Ground state of 7 particles with the Coulomb repulsion 1/r on a spherical cap

7 identical classical particles lie on the part z ≥ −1/2 of the sphere ρ² + z² = 1 (ρ is the distance from the z axis). Each of the 21 pairs adds v = 1/r, with r the straight-line distance. Enclose the lowest energy E₀ over all configurations.

Bounds, including the cost of any other n, are rounded outwards (lower ones down, upper ones up). Gaps come from the printed bounds, and shares of the gap are rounded so that they add up.

The tangent in r² at r = 1.53 gives v ≥ 0.98039 − 0.13961r² (rounded outwards). All points lie in a ball of squared radius 1, so Σ_pairs r² ≤ 49, and E₀ ≥ 13.747. A regular 7-gon at ρ = 1 has the distances 0.868, 1.564, 1.95. Unrounded, they give v = 1.152, 0.6395, 0.5129, so E₀ ≤ 16.14.

The best of 600 numerical descents (point group C1), with its particles grouped by place on the meridian, and with distances and energies from the unrounded positions:
particles | ρ | z | azimuths φ (°) | nearest r | Σv within
3 | 0.71 to 0.79 | 0.61 to 0.71 | 92 212 326 | 1.22 to 1.25 | 2.315
4 | 0.87 to 0.88 | −0.5 to −0.47 | 0 85 172 268 | 1.18 to 1.26 | 4.407
Pairs between rows add 7.736. The total, verified and rounded up, gives E₀ ≤ 14.458.

Let K(x, x′) = Σ_m K_m(s, s′) cos m(φ − φ′), s being the place on the meridian. If each K_m is a positive semidefinite form in a few functions of s, then Σ_ij K, with i = j included, is a sum of squares. Subtracting it and sharing the one-body terms among the pairs gives E₀ ≥ 21 min [v − 2K(x, x′) + W(x) + W(x′)] with W = −K(x, x)/6. With functions adapted to the trial configuration above, a semidefinite program picks K at sampled positions, and the minimum is then bounded rigorously on small cells that cover all positions. Its dual, the relaxed optimum, is a pair distribution that no configuration need have. The table gives its (uncertified) particle count and mean z in zones cut midway between the rows above. Gaps are relative to 7a|v′(a)| = 5.74, with a = 1.22 the median nearest distance.
functions for m = 0, 1, … | relaxed optimum | lower bound | gap | seconds
3 1 | 2.56 at 0.67, 4.44 at −0.44 | 13.729 | 13% | 4.0
4 2 1 | 3 at 0.64, 4 at −0.5 | 14.307 | 2.6% | 4.3
5 3 2 2 1 | 3.23 at 0.61, 3.77 at −0.5 | 14.420 | 0.66% | 4.9
6 5 4 3 3 2 1 | 3.26 at 0.61, 3.74 at −0.5 | 14.427 | 0.54% | 6.0
9 7 6 6 5 4 3 3 2 | 3.24 at 0.62, 3.76 at −0.5 | 14.429 | 0.51% | 7.4

A harmonic costs nothing on a thin ring where its own sum vanishes. On the trial's largest row, the unrounded angles give Σ_ij cos m(φ − φ′) = 0.02, 0.0005, 0.2, 15.28, 0.56, 0.03, 1.02, 13.28 for m = 1 to 8. Of the best kernel's gap of 0.029 (with shares from unrounded values), 67% is the trial's Σ_ij K, led by m = 3 (25%), m = 0 (20%), m = 4 (12%) and m = 1 (6%). Passing from sampled positions to whole cells loses 1%, and the rest is pairs above the minimum.

The number n of particles with z > cos(23π/48) ≈ 0.065 is 3 in the trial and 3.24 in the best kernel's relaxed optimum. Once n is fixed, pairs with two, one or no particles there can have separate minima. For n = 3 a new kernel gives 3 × 0.674626 + 12 × 0.688709 + 6 × 0.69095 ≥ 14.434. One more kernel is made for n = 0 to 2 together and one for n = 4 to 7 together (21 s in all), and each n takes the best bound from any kernel, the earlier ones included:
n | E, at least
0 | 14.612
1 | 14.556
2 | 14.485
3 | 14.434
4 | 14.470
5 | 14.542
6 to 7 | 14.592
Every ground state thus has n = 3, and any other n costs at least 0.012 more. In all, 14.434 ≤ E₀ ≤ 14.458, a gap of 0.42% against the tangent's 12%.